Forces and potentials from energy bounds for ¹Σ⁺ and ³Σ⁺ in LiHeH⁴⁺ (line, R = 2 bohr)

Two electrons move in the continuum around fixed nuclei: He, Li and H lie on a line in that order, with spacing R, where R = 2. In atomic units Ĥ = h₁ + h₂ + 1/r₁₂, with h = −∇²/2 − 2/r_He − 3/r_Li − 1/r_H. Energies omit the nuclear repulsion, 3/2 + 6/2 + 2/4 = 5. The point group is C∞v, of whose rotations about the z axis only multiples of 45° are used to sort the states. In each of the sectors ¹Σ⁺ (totally symmetric) and ³Σ⁺, the levels are E₀ ≤ E₁ ≤ …, with each multiplet counted once. What does an enclosure of E₀ prove about the exact state?

Bounds are rounded outwards (lower ones and ρ down, upper ones up), and the factor 2λ + 2c − s is rounded up. Relative widths come from the printed numbers.

Certified lower bounds on the levels of h include −6.005 (1σ), −3.789 (2σ), −2.610 (3σ) and −2.230 (4σ). Their sums bound the levels of Ĥ, as the repulsion is positive. Bazley's projection, 1/r₁₂ ≥ (Q r₁₂ Q)⁻¹ with Q spanned by the pairs of 23 orbitals, restores part of it:

sector | some low configurations without repulsion | Bazley's E₀ ≥ | Bazley's E₁ ≥
¹Σ⁺ | (1σ)² −12.010, 1σ 2σ −9.794, 1σ 3σ −8.615 | −10.448 | −9.232
³Σ⁺ | 1σ 2σ −9.794, 1σ 3σ −8.615, 1σ 4σ −8.235 | −9.267 | −8.012

A normalized ψ of K correlated Gaussians has λ = ⟨Ĥ⟩ and r = (Ĥ − λ)ψ. Even with half its kinetic energy, h is certified to stay above −11.9. So with T the electrons' kinetic energy and any s > 0, Ĥ + c ≥ (T + s)/2 for c = 23.8 + s/2. Given ρ ≤ E₁ and μ ≥ ⟨r|(Ĥ + c)⁻¹|r⟩, the weighted Temple inequality bounds λ − E₀ by ε = μ(ρ + c)/(ρ − λ). Where Bazley's bound on E₀ is closer, ε is the distance to that. The part χ of ψ orthogonal to the exact state lies above ρ and has ⟨χ|Ĥ − E₀|χ⟩ ≤ ε, so ‖χ‖² ≤ b = ε/(ρ − λ) and ⟨χ|T|χ⟩ ≤ τ = 2ε + (2λ + 2c − s)b. By hydrogen's inequality ⟨χ|1/r|χ⟩ ≤ ‖χ‖‖∇χ‖, its 1/r₁₂ is at most √(bτ), and its Σ1/r over both electrons twice that. For an operator A ≥ 0, √⟨A⟩ obeys the triangle inequality, so the exact mean lies between the two values (√⟨ψ|A|ψ⟩ ± √⟨χ|A|χ⟩)², once the larger is divided by 1 − b. Each step is rounded outwards, with μ covering the rounding of λ, and each ± has one more unit in its last digit for the rounding of the root before it.

¹Σ⁺ has ρ = −9.232, s = 5 and c = 26.3. Some smaller bases give:

K | λ | μ | ε | b | τ | √(T in ψ) ± √τ | exact T
32 | −10.3038 | 0.00120 | 0.0192 | 0.0180 | 0.525 | 2.679 ± 0.726 | [3.8, 11.9]
64 | −10.30429 | 0.000121 | 0.00193 | 0.00180 | 0.0525 | 2.679 ± 0.231 | [5.9, 8.5]
128 | −10.304343 | 9.86×10⁻⁶ | 0.000157 | 0.000147 | 0.00429 | 2.6790 ± 0.0656 | [6.82, 7.54]

At K = 256 (46 s), λ = −10.3043472 and μ = 9.63×10⁻⁷. Rounding up, ε = 0.0000154, b = 0.0000154/1.0723472 = 1.44×10⁻⁵, τ = 2·0.0000154 + 27.00·1.44×10⁻⁵ = 0.000420 and √(bτ) = 7.78×10⁻⁵.

A | mean in ψ | its root ± √(bound in χ) | exact mean | relative width
T | 7.17688 | 2.6790 ± 0.0206 | [7.06, 7.29] | 3.2%
1/r₁₂ | 1.534491 | 1.23875 ± 0.00884 | [1.512, 1.557] | 2.9%
Σ1/r_He | 1.05388 | 1.0266 ± 0.0126 | [1.028, 1.080] | 4.9%
Σ1/r_Li | 5.30758 | 2.3038 ± 0.0126 | [5.24, 5.37] | 2.4%
Σ1/r_H | 0.98521 | 0.9926 ± 0.0126 | [0.960, 1.011] | 5.2%

³Σ⁺ has ρ = −8.012, s = 5 and c = 26.3. Some smaller bases give:

K | λ | μ | ε | b | τ | √(T in ψ) ± √τ | exact T
32 | −9.2557 | 0.00138 | 0.0113 | 0.00909 | 0.288 | 2.573 ± 0.538 | [4.1, 9.8]
64 | −9.25628 | 0.000154 | 0.00227 | 0.00183 | 0.0578 | 2.573 ± 0.242 | [5.4, 8.0]
128 | −9.256345 | 1.55×10⁻⁵ | 0.000228 | 0.000184 | 0.00581 | 2.5729 ± 0.0764 | [6.23, 7.03]

At K = 256 (42 s), λ = −9.2563507 and μ = 1.93×10⁻⁶. Rounding up, ε = 0.0000284, b = 0.0000284/1.2443507 = 2.29×10⁻⁵, τ = 2·0.0000284 + 29.09·2.29×10⁻⁵ = 0.000723 and √(bτ) = 0.000129.

A | mean in ψ | its root ± √(bound in χ) | exact mean | relative width
T | 6.61989 | 2.5729 ± 0.0270 | [6.48, 6.76] | 4.2%
1/r₁₂ | 0.52221 | 0.7226 ± 0.0115 | [0.505, 0.539] | 6.5%
Σ1/r_He | 2.50095 | 1.5814 ± 0.0162 | [2.44, 2.56] | 4.8%
Σ1/r_Li | 3.54499 | 1.8828 ± 0.0162 | [3.48, 3.61] | 3.7%
Σ1/r_H | 0.76158 | 0.8727 ± 0.0162 | [0.733, 0.791] | 7.6%

The total energy E is E₀ ∈ [λ − ε, λ] plus the centres' own 5. The virial theorem gives the force on a uniform stretch, −R dE/dR = E + ⟨T⟩:

state | E | E + ⟨T⟩ | dE/dR | the frame tends to
¹Σ⁺ | [−5.3044, −5.3043] | [1.7556, 1.9857] | [−1.00, −0.87] | expand
³Σ⁺ | [−4.2564, −4.2563] | [2.2236, 2.5037] | [−1.26, −1.11] | expand

The exact means are ordered as follows.
T: ³Σ⁺ < ¹Σ⁺
1/r₁₂: ³Σ⁺ < ¹Σ⁺
Σ1/r_He: ¹Σ⁺ < ³Σ⁺
Σ1/r_Li: ³Σ⁺ < ¹Σ⁺
Σ1/r_H: ³Σ⁺ < ¹Σ⁺